The first gap of a non-separable three-dimensional optical lattice, without searching the zone

An atom in the infinite continuum has H = −(∂x² + 0.75∂y² + ∂z²) + V, of period 2π in each coordinate, with

V = −0.4 C₁ − 0.4 C₂ − 0.6 C₃ − 0.2 C₄ − 0.1 C₅ + 0.2 C₆ + 0.2 C₇
C₁ = cos x
C₂ = cos y
C₃ = cos z
C₄ = cos y cos z
C₅ = cos x cos 2y
C₆ = cos x cos y cos z
C₇ = cos 2y cos z

All quantities are dimensionless, and Eₙ(k) is the nth Bloch level. Bound Δ = min E₂(k) − max E₁(k).

Bounds are rounded outwards (lower ones down, upper ones up). Percentages and bounds on Δ come from the printed numbers.

First compare with separable potentials. For factors in [−1, 1], a product falls short of 1 by at most the sum of their shortfalls, and is at most the mean of their squares. Both bounds are exact at the origin:

−1 + cos y + cos z ≤ C₄ ≤ 1/2 + (1/4) cos 2y + (1/4) cos 2z
−1 + cos x + cos 2y ≤ C₅ ≤ 1/2 + (1/4) cos 2x + (1/4) cos 4y
−2 + cos x + cos y + cos z ≤ C₆ ≤ 1/2 + (1/6) cos 2x + (1/6) cos 2y + (1/6) cos 2z
−1 + cos 2y + cos z ≤ C₇ ≤ 1/2 + (1/4) cos 4y + (1/4) cos 2z
V ≥ V₋ = −0.75 − 0.2 cos x − 0.025 cos 2x − 0.2 cos y + 0.15 cos 2y − 0.025 cos 4y − 0.2 cos z − 0.05 cos 2z
V ≤ V₊ = 0.5 − 0.5 cos x + (1/30) cos 2x − 0.6 cos y − (1/15) cos 2y + 0.05 cos 4y − 0.8 cos z + (1/12) cos 2z

Their bands are sums of one-dimensional bands, whose edges are periodic or antiperiodic levels. Leaving out the constants:

axis | V₋: band 1 starts above | V₋: band 2 starts above | V₊: band 1 ends below
x | −0.021 | 0.345 | −0.023
y | −0.027 | 0.264 | −0.173
z | −0.021 | 0.346 | −0.202

So E₁ ≤ 0.5 − 0.023 − 0.173 − 0.202 = 0.102 and, exciting along y, E₂ ≥ −0.75 − 0.021 + 0.264 − 0.021 = −0.528. These bounds overlap, so they don't decide whether there is a gap.

Next put walls at x, y, z = ±π. Every Bloch state is allowed by free (Neumann) walls, and every state within hard (Dirichlet) walls obeys any Bloch condition. So at all k, E₂ is at least the second free level N₂, and E₁ at most the first hard level D₁. The box's states separate by parity. Term by term V ≥ −(0.4×1 + 0.4×1 + 0.6×1 + 0.2×1 + 0.1×1 + 0.2×1 + 0.2×1) = −2.1, and subdividing the cell proves V ≥ v = −1.31.

The factor cosⁿ(x/2) vanishes on the walls, and has ⟨−∂x²⟩ = n²/(8n − 4) and ⟨cos hx⟩ = n!²/[(n − h)!(n + h)!]. The product with n = 1, 2 and 2 has kinetic energy 1/4 + 1/4 + 1/3, and ⟨C₁⟩ = 1/2, ⟨C₂⟩ = 2/3, ⟨C₃⟩ = 2/3, ⟨C₄⟩ = 4/9, ⟨C₅⟩ = 1/12, ⟨C₆⟩ = 2/9 and ⟨C₇⟩ = 1/9. So D₁ ≤ −0.063.

N₂ is the least of the second all-even free level and the other parities' lowest ones.

In large bases of sines and cosines, Ritz's method and a Schur complement, with V ≥ −1.31 on the omitted functions, give:

walls | first function | its energy | lowest level | second level
free | 1 | 0 | [−0.356, −0.355] | [0.626, 0.627]
free | sin(z/2) | 0.55 | [0.332, 0.333] | –
free | sin(y/2) | 0.3875 | [0.127, 0.128] | –
free | sin(x/2) | 0.45 | [0.11698, 0.11699] | –
free | sin(y/2) sin(z/2) | 0.8875 | [0.771, 0.772] | –
free | sin(x/2) sin(z/2) | 1 | [0.858, 0.859] | –
free | sin(x/2) sin(y/2) | 0.8375 | [0.629, 0.630] | –
free | sin(x/2) sin(y/2) sin(z/2) | 1.3125 | [1.245, 1.246] | –
hard | cos(x/2) cos(y/2) cos(z/2) | −0.0375 | [−0.11738, −0.11737] | –

So N₂ ≥ 0.11698, from the sin(x/2) level, D₁ ≤ −0.11737, and Δ ≥ 0.23435. Conversely, E₂ ≤ 0.11699 at k = (1/2, 0, 0) and E₁ ≥ −0.11738 at (1/2, 1/2, 1/2), so Δ ≤ 0.23437. Reflected in the walls, a box's states are Bloch states, and here the walls lose nothing within the precision. Smaller bases, with at least one function for each level, fall short of that upper bound on Δ as follows.

kinetic energy up to | free functions | N₂ ≥ | D₁ ≤ | Δ ≥ | relative shortfall | time
1 | 13 | −0.41 | −0.03 | −0.38 | 262% | 76 ms
2.5 | 36 | 0.100 | −0.060 | 0.160 | 32% | 0.2 s
5 | 88 | 0.11687 | −0.11669 | 0.23356 | 0.35% | 94 ms
10 | 213 | 0.11698 | −0.11735 | 0.23433 | 0.017% | 0.1 s

Moving one pair of walls to 0 and 2π gives N₂ ≥ −0.239 and D₁ ≤ 0.215 for x; N₂ ≥ −0.303 and D₁ ≤ 0.304 for y; N₂ ≥ −0.292 and D₁ ≤ 0.492 for z. Each of these fails to separate the bands.